Anticommutation bounds for the Ising–Dzyaloshinskii–Moriya model on a triangular bipyramid

With Pauli matrices X, Y, Z on 5 sites, H is the sum of
3ZᵢZⱼ + XᵢYⱼ − YᵢXⱼ on i–j = 1–2, 1–3, 1–4, 1–5, 2–3, 2–4, 2–5, 3–4, 3–5
Bound its lowest eigenvalue E₀.

Bounds, including those on the stars' eigenvalues, are rounded outwards (lower ones down, upper ones up). Percentages come from the printed bounds.

The 27 terms alone give E₀ ≥ −9×3 − 18×1 = −45. If strings P anticommute in pairs, (Σ cP)² = Σ c². Split H into such groups, and add up their minima:
  3Z₁Z₂ + X₁Y₅ − Y₂X₅ ≥ −√11
  X₁Y₂ + X₂Y₄ + 3Z₂Z₅ ≥ −√11
  −Y₁X₂ + 3Z₁Z₃ + X₁Y₄ ≥ −√11
  X₁Y₃ − Y₁X₄ + 3Z₁Z₅ ≥ −√11
  −Y₁X₃ + 3Z₂Z₃ − Y₃X₅ ≥ −√11
  3Z₁Z₄ − Y₂X₄ + X₃Y₄ ≥ −√11
  −Y₁X₅ + X₂Y₅ + 3Z₃Z₅ ≥ −√11
  X₂Y₃ + 3Z₃Z₄ + X₃Y₅ ≥ −√11
  −Y₂X₃ + 3Z₂Z₄ − Y₃X₄ ≥ −√11
So E₀ ≥ −9×√11 ≥ −29.850.

Or split H into stars, each with half of each of one site's bonds. Their lowest eigenvalues are at least −6.425 for {1,2,3} and −4.965 for {4,5}, so E₀ ≥ −29.205.

From above, take a stabilizer state with Z₁Z₄ = Z₁Z₅ = Z₂Z₃ = X₂Y₃ = −1. Then Y₂X₃ = Z₂Z₃·X₂Y₃ = +1. The other 22 terms average 0, as each anticommutes with one of these (Z₁Z₂ with X₂Y₃, X₁Y₂ with Z₁Z₄, Y₁X₂ with Z₁Z₄, Z₁Z₃ with X₂Y₃, X₁Y₃ with Z₁Z₄, Y₁X₃ with Z₁Z₄, X₁Y₄ with Z₁Z₅, Y₁X₄ with Z₁Z₅, …). So E₀ ≤ −3×3 − 2×1 = −11.

Diagonalization certifies −15.53834 ≤ E₀ ≤ −15.53833. Relative to that upper bound, the groups are 92% off, the stars 88% and the stabilizer state 29%. A moment bound minimizes ⟨H⟩ requiring only ⟨O†O⟩ ≥ 0, for O in the span of 1 and:
  the 15 single Paulis (34 moments after symmetry): E₀ ≥ −25.228, 62% off
  the 27 terms, knowing only which anticommute (Lovász): E₀ ≥ −29.044, 87% off
  the terms, with their true products (79 moments): E₀ ≥ −16.821, 8.3% off
  + all strings on a site or bond (159 moments, 0.1 s): E₀ ≥ −16.404, 5.6% off
  + products of touching terms (159 moments, 0.8 s): E₀ ≥ −15.53834, <0.001% off
  + products of any two terms (159 moments, 2 s): E₀ ≥ −15.53834, <0.001% off

Uncertified means of each type of term:
term | Lovász | last relaxation | a ground state
ZZ | −0.929 | −0.270 | −0.270
XY | −0.219 | −0.458 | −0.458
YX | 0.219 | 0.458 | 0.458